Three-index conditions on a few orbitals: FAlN, (7e, 7o)

The model geometry is linear, with these bond lengths in Å: Al–N 1.74; Al–F 1.65. H is the Coulomb Hamiltonian of 7 electrons in the 7 natural orbitals of a ²B₂ CASSCF/def2-SVP solution, with 11 inner orbitals (7 a₁, 2 b₁, 2 b₂) kept full. This finite model is defined by its integrals in double precision, and its lower bounds say nothing about the continuum.

Orbitals (C2v labels; main atomic weights):
1 (a₁): mainly s (σ); N 2s 86%, Al 3p 10%
2 (b₁): π(Al–N); N 2p 76%, Al 3p 22%
3 (a₁): σ(Al–N); N 2p 67%, Al 3s 26%
4 (b₂): π(Al–N); N 2p 85%, Al 3p 13%
5 (a₁): σ*(Al–N); Al 3s 52%, N 2p 31%, non-valence 10%
6 (b₁): π*(Al–N); Al 3p 60%, N 2p 23%, non-valence 15%
7 (b₂): π*(Al–N); Al 3p 59%, N 2p 14%, non-valence 26%

The determinant Φ with occupations |2221000⟩ and unpaired spins up lies at −395.5296 hartree. E is H's lowest doublet eigenvalue, in millihartree (mEh) from there, and −E will be called the correlation energy. On which orbitals must T1 and T2′ be imposed to mend the DQG lower bound?

Energy bounds are rounded outwards (lower ones down, upper ones up). The gaps and percentages that follow come from the printed numbers.

⟨H⟩ is linear in the one- and two-electron density matrices (the moments), so its minimum under conditions that every state obeys is a lower bound, here certified in interval arithmetic. The minimizing moments are called the optimum. With annihilators a, occupations n = a†a and their total N, ⟨B†B⟩ ≥ 0 for any linear combination B of monomials aa (D), a†a† (Q) or a†a (G). For aaa (T1) or a†aa (T2), the three-electron terms cancel in ⟨B†B + BB†⟩ ≥ 0. T2′ is ⟨B†B + CC†⟩ ≥ 0, where C is of type a†aa and B adds single annihilators to it. With S_z = S = 1/2, the sum rules are ⟨X(N↑ − 4)⟩ = ⟨X(N↓ − 3)⟩ = ⟨XS₊⟩ = 0 for X = 1 or a†a.

Full CI (196 ²B₂ functions) gives a state Ψ with the leading weights |2221000⟩ 0.924, |2111110⟩ 0.021, |2201200⟩ 0.013, |2021020⟩ 0.013, |2210101⟩ 0.0079, |2120011⟩ 0.0075 and occupations 1.992, 1.938, 1.934, 0.986, 0.063, 0.063, 0.023. Another doublet lies only about 5.7 mEh higher, so an optimum may resemble a mixture of states more than Ψ. Ψ proves E ≤ −98.980 and is numerically exact, so a lower bound's gap to that is its own slack. DQG gives E ≥ −112.54 in 0.4 s, a gap of 13.56 mEh, or 14% of the correlation energy.

Restricted to k orbitals, T1 and T2′ are matrices with one row for each operator, or C(2k,3) + 2k C(2k,2) + 2k rows. The DQG optimum, with (uncertified) occupations 1.981, 1.679, 1.913, 1.250, 0.072, 0.065, 0.040, violates them by over 10⁻⁵ on 4 of the 21 pairs, 24 of the 35 triples and 35 of the 35 quadruples of orbitals. An eigenvalue is the least value of a condition's mean square over B with coefficients of norm 1. Each line below adds the conditions on one of the most violated sets to DQG, or on all sets of a size at once, as separate matrices.
orbitals | rows | lowest eigenvalue | E ≥ | DQG gap closed
{2,6} | 32 | −0.0028 | −112.54 | 0%
{4,7} | 32 | −0.0022 | −112.53 | 0.1%
{2,4,6} | 116 | −0.0050 | −112.52 | 0.1%
{1,4,7} | 116 | −0.0042 | −112.42 | 0.9%
{1,3,5} | 116 | −0.0038 | −112.08 | 3.4%
{2,3,5,6} | 288 | −0.0081 | −111.79 | 5.5%
{1,3,4,7} | 288 | −0.0077 | −111.50 | 7.7%
{2,4,6,7} | 288 | −0.0069 | −111.40 | 8.4%
{3,4,5,7} | 288 | −0.0064 | −111.82 | 5.3%
all pairs | 672 | – | −112.49 | 0.4%
all triples | 4060 | – | −111.78 | 5.6%

Now grow the best of those quadruples, 2, 4 [π(Al–N)] and 6, 7 [π*(Al–N)], by adding each time the orbital that exposes the lowest eigenvalue. The DQG optimum violates T1 on the set. For B = a₆↑a₂↓a₂↑ (braces are anticommutators), {B†, B} = n₂↑n₂↓n₆↑ + (1−n₂↑)(1−n₂↓)(1−n₆↑) = 1 − n₂↑ − n₂↓ − n₆↑ + n₂↑n₂↓ + n₂↑n₆↑ + n₂↓n₆↑ has the mean 0.002 in Ψ, but −0.003 in that optimum.
The DQG optimum violates T2′ on the set. For B = a†₄↓a₆↑a₂↑, {B†, B} = n₂↑(1−n₄↓)n₆↑ + (1−n₂↑)n₄↓(1−n₆↑) = n₄↓ − n₂↑n₄↓ + n₂↑n₆↑ − n₄↓n₆↑ has the mean 0.003 in Ψ, but −0.005 in that optimum. With 288 rows on {2,4,6,7} (0.8 s), E ≥ −111.40: 8.4% of the DQG gap is closed.

Adding orbital 1, 3 or 5 would expose an eigenvalue of −0.0028, −0.0028 or −0.0035, so 5 [σ*(Al–N)] is next. The previous optimum violates T1 on the enlarged set. Take B₁ = a₅↓a₅↑a₂↑ and B₂ = a₆↓a₆↑a₂↑.
rounded mean of | Ψ | optimum
{B₁†, B₁} = n₂↑n₅↑n₅↓ + (1−n₂↑)(1−n₅↑)(1−n₅↓) = 1 − n₂↑ − n₅↑ − n₅↓ + n₂↑n₅↑ + n₂↑n₅↓ + n₅↑n₅↓ | 0.0299 | 0.0332
{B₂†, B₂} = n₂↑n₆↑n₆↓ + (1−n₂↑)(1−n₆↑)(1−n₆↓) | 0.0022 | 0.0015
{B₁†, B₂} = [n₂↑ + (1−n₂↑)]a†₅↑a†₅↓a₆↓a₆↑ = a†₅↑a†₅↓a₆↓a₆↑ | 0.0069 | 0.0084
In the last column the cross term's size exceeds the Cauchy–Schwarz limit √(0.0332×0.0015) = 0.0071. For B = B₁ − 3B₂, ⟨B†B + BB†⟩ = 0.0332 + 9×0.0015 − 6×0.0084 = −0.0037, against 0.0083 in Ψ.
The previous optimum violates T2′ on the enlarged set. Take B₁ = a†₇↓a₅↓a₄↑ and B₂ = a†₅↑a₇↑a₄↑.
rounded mean of | Ψ | optimum
{B₁†, B₁} = n₄↑n₅↓(1−n₇↓) + (1−n₄↑)(1−n₅↓)n₇↓ = n₇↓ + n₄↑n₅↓ − n₄↑n₇↓ − n₅↓n₇↓ | 0.02650 | 0.02941
{B₂†, B₂} = n₄↑(1−n₅↑)n₇↑ + (1−n₄↑)n₅↑(1−n₇↑) | 0.00568 | 0.00159
{B₁†, B₂} = [n₄↑ + (1−n₄↑)]a†₅↑a†₅↓a₇↓a₇↑ = a†₅↑a†₅↓a₇↓a₇↑ | 0.00411 | 0.00735
In the last column the cross term's size exceeds the Cauchy–Schwarz limit √(0.02941×0.00159) = 0.00684. For B = B₁ − 4B₂, ⟨B†B + BB†⟩ = 0.02941 + 16×0.00159 − 8×0.00735 = −0.00395, against 0.08450 in Ψ. With 580 rows on {2,4,5,6,7} (1 s), E ≥ −110.94: 12% of the DQG gap is closed.

Adding orbital 1 or 3 would expose an eigenvalue of −0.0043 or −0.010, so 3 [σ(Al–N)] is next. The previous optimum violates T1 on the enlarged set. Take B₁ = a₆↓a₃↑a₂↑ and B₂ = a₅↑a₃↓a₃↑.
rounded mean of | Ψ | optimum
{B₁†, B₁} = n₂↑n₃↑n₆↓ + (1−n₂↑)(1−n₃↑)(1−n₆↓) = 1 − n₂↑ − n₃↑ − n₆↓ + n₂↑n₃↑ + n₂↑n₆↓ + n₃↑n₆↓ | 0.0104 | 0.0076
{B₂†, B₂} = n₃↑n₃↓n₅↑ + (1−n₃↑)(1−n₃↓)(1−n₅↑) | 0.0035 | 0.0009
{B₁†, B₂} = −[n₃↑ + (1−n₃↑)]a†₂↑a†₆↓a₅↑a₃↓ = −a†₂↑a†₆↓a₅↑a₃↓ | −0.0027 | −0.0052
In the last column the cross term's size exceeds the Cauchy–Schwarz limit √(0.0076×0.0009) = 0.0026. For B = B₁ + 2B₂, ⟨B†B + BB†⟩ = 0.0076 + 4×0.0009 − 4×0.0052 = −0.0096, against 0.0136 in Ψ.
The previous optimum violates T2′ on the enlarged set. Take B₁ = a†₄↑a₃↓a₃↑, B₂ = a†₇↑a₅↑a₃↓ and B₃ = a†₇↑a₆↓a₂↑, with {B₁†, B₃} = 0.
rounded mean of | Ψ | optimum
{B₁†, B₁} = n₃↑n₃↓(1−n₄↑) + (1−n₃↑)(1−n₃↓)n₄↑ = n₄↑ + n₃↑n₃↓ − n₃↑n₄↑ − n₃↓n₄↑ | 0.0251 | 0.0314
{B₂†, B₂} = n₃↓n₅↑(1−n₇↑) + (1−n₃↓)(1−n₅↑)n₇↑ | 0.0181 | 0.0131
{B₃†, B₃} = n₂↑n₆↓(1−n₇↑) + (1−n₂↑)(1−n₆↓)n₇↑ | 0.0140 | 0.0102
{B₁†, B₂} = −[n₃↓ + (1−n₃↓)]a†₃↑a†₇↑a₅↑a₄↑ = −a†₃↑a†₇↑a₅↑a₄↑ | −0.0169 | −0.0207
{B₂†, B₃} = [(1−n₇↑) + n₇↑]a†₃↓a†₅↑a₆↓a₂↑ = a†₃↓a†₅↑a₆↓a₂↑ | 0.0027 | 0.0052
For B = B₁ + 2B₂ − B₃, the last column gives ⟨B†B + BB†⟩ = 0.0314 + 4×0.0131 + 0.0102 − 4×0.0207 − 4×0.0052 = −0.0096, against 0.0331 in Ψ. With 1,024 rows on {2,3,4,5,6,7} (2.0 s), E ≥ −106.52: 44% of the DQG gap is closed.

Orbital 1 [mainly s (σ)] comes last. With 1,652 rows on {1,2,3,4,5,6,7} (5.7 s), E ≥ −99.816: 94% of the DQG gap is closed, and 0.836 mEh (0.84% of the correlation energy) is left.

Leaving one orbital out loses part of the full gain, from DQG to T1 and T2′ on all orbitals:
orbital | occupation in Ψ | E ≥ | share of the full gain lost
1 [mainly s (σ)] | 1.992 | −106.52 | 53%
2 [π(Al–N)] | 1.938 | −107.28 | 59%
3 [σ(Al–N)] | 1.934 | −109.68 | 78%
4 [π(Al–N)] | 0.986 | −107.97 | 64%
5 [σ*(Al–N)] | 0.063 | −107.91 | 64%
6 [π*(Al–N)] | 0.063 | −107.38 | 59%
7 [π*(Al–N)] | 0.023 | −108.05 | 65%